Relaxation rate of a facilitated spin chain

In equilibrium the sites of an infinite chain independently hold 0 or 1, with probabilities 1/3 and 2/3. Site i is redrawn at rate 1 if at least one of the sets {i − 2, i + 2}, {i − 1, i + 2} and {i + 1, i + 2} holds only 1's, and is frozen otherwise. Bound the generator's gap Δ.

All bounds are rounded outwards (lower ones down, upper ones up). The percentage width comes from the printed bounds, as does the percentage after “at least”, which is rounded down.

Minus the generator is H = Σhᵢ, where hᵢ = g(1 − average over site i), and the rate g depends on the context, which is written with a dot for that site. A site with 11 on its right is always mobile, so that string can spread to free any site, and only constants are invariant.

On 2 free sites (in parentheses) between fixed ones, the nonzero blocks of H are
00(00,01,10,11)11: [[2,−2,0,0], [−1,3,0,−2], [0,0,2,−2], [0,−1,−1,2]]/3, characteristic polynomial x(x − 1)(3x² − 6x + 2), eigenvalues 0, (3 − √3)/3, 1, (3 + √3)/3
00(01,11)10 (and 12 more with this spectrum): [[2,−2], [−1,1]]/3, eigenvalues 0, 1
01(00,01,10,11)11 (and 2 more with this spectrum): [[4,−2,−2,0], [−1,3,0,−2], [−1,0,3,−2], [0,−1,−1,2]]/3, eigenvalues 0, 1 (×2), 2

On 3 free sites, the slowest blocks of H are
00(000,001,010,011,100,101,110,111)11: [[2,−2,0,0,0,0,0,0], [−1,3,0,−2,0,0,0,0], [0,0,2,−2,0,0,0,0], [0,−1,−1,4,0,0,0,−2], [0,0,0,0,4,−2,−2,0], [0,0,0,0,−1,3,0,−2], [0,0,0,0,−1,0,3,−2], [0,0,0,−1,0,−1,−1,3]]/3, characteristic polynomial x(x − 1)²(9x² − 21x + 8)(9x³ − 33x² + 32x − 6), eigenvalues 0, 0.245, (7 − √17)/6, 1 (×2), 1.25, …
00(001,011,101,111)10 (and 4 more with this spectrum): [[2,−2,0,0], [−1,3,0,−2], [0,0,2,−2], [0,−1,−1,2]]/3, characteristic polynomial x(x − 1)(3x² − 6x + 2), eigenvalues 0, (3 − √3)/3, 1, (3 + √3)/3

Upper bounds. A test function Σₓe^(ikx)uₓ gives Δ ≤ f/S, its Dirichlet form over its variance, per site. Below, [w] is 1 where the string w occurs and 0 elsewhere. For u = [000000] at k = 0, f sums probability × rate × |change|² over one direction of each move that contributes: 00000(1→0)11 8/6561 × 1/3 × 1. S is the Fourier sum of the covariances at all distances, and both come from unrounded values. The best few distinct bounds from each length of string, with k the best multiple of π/2 or π/3 for each u:
u | mean | covariance at distance 0, 1, … | k | S | f | Δ ≤
[0] | 1/3 | 2/9 | 0 | 2/9 | 104/729 | 52/81
[00] | 1/9 | 8/81, 2/81 | 0 | 4/27 | 80/729 | 20/27
[01] | 2/9 | 14/81, −4/81 | π | 22/81 | 152/729 | 76/99
[000] | 1/27 | 26/729, 8/729, 2/729 | 0 | 46/729 | 16/729 | 8/23
[010] | 2/27 | 50/729, −4/729, 8/729 | π | 74/729 | 32/729 | 16/37
[0000] | 1/81 | 80/6561, 26/6561, 8/6561, 2/6561 | 0 | 152/6561 | 8/2187 | 3/19
[00000] | 1/243 | 242/59049, 80/59049, 26/59049, 8/59049, … | 0 | 158/19683 | 8/6561 | 12/79
[000000] | 1/729 | 0.00137, 0.000455, 80/531441, 26/531441, … | 0 | 1444/531441 | 8/19683 | 54/361
Optimizing u on 2, 3, 7, 9 sites (2, 4, 64, 256 parameters, 0.3 s) gives Δ ≤ 0.633, 0.252, 0.0957, 0.0833 at k = 0.

Lower bounds. Let εₘ be the least nonzero level of m consecutive terms with the worst fixed boundary. Terms more than 2 apart commute, so their products are ≥ 0, and ‖h‖ ≤ 1. Squaring the block and adding its translates, as Knabe did, then gives Δ ≥ (mεₘ − 2²)/(m − 2), which no length below makes positive. More flexibly, a semidefinite program makes Σᵢⱼhᵢhⱼ/(m − |i − j|) − γΣhᵢ/m + Y⊗1 − 1⊗Y ≥ 0 on the block, where Y acts on the excited states of m − 1 terms, within each class of strings that they connect. Over all translates Y cancels and only distant products are missing, so H² ≥ γH and Δ ≥ γ.
m | largest matrix | εₘ ≥ | that boundary | unknowns in Y | γ | seconds
3 | 8 | 0.2454 | 00…11 | 37 | fails (≈ −0.20) | 0.04
4 | 16 | 0.1699 | 00…11 | 183 | fails (≈ −0.15) | 0.06
5 | 32 | 0.1354 | 00…11 | 795 | 0.0234 | 0.6
6 | 64 | 0.1154 | 00…11 | 3353 | 0.0371 | 10
7 | 128 | 0.1026 | 00…11 | – | not run | 0.2
8 | 256 | 0.0938 | 00…11 | – | not run | 0.4

What mattered at m = 5. Each version of that inequality is limited by a worst block state (uncertified), whose products at distance 0, 1, … add up to about the best γ, in units of its energy. With Y = 0 it has 28, 20, 32, 7, 13% of its energy on successive terms, whereas Y forces equal shares.
version | % of its energy in the leading contexts | products by distance | γ
Y = 0 | 00·11: 54, 01·11: 26, 01·01: 8, 11·11: 7, the rest: 5 | 1.000, −0.310, −0.958, 0.020, 0.023 | none
no products beyond distance 2 | 01·11: 34, 00·11: 25, 11·11: 15, 01·01: 12, the rest: 14 | 1.000, −0.107, −1.059 | none
full | 00·11: 60, 01·11: 22, 01·01: 10, 11·11: 4, the rest: 4 | 1.0000, −0.3573, −0.6722, 0.0223, 0.0307 | 0.0234

So 0.0371 ≤ Δ ≤ 0.0833, a width of 55% of the upper bound. The level ε₈ exceeds Δ by at least 12%.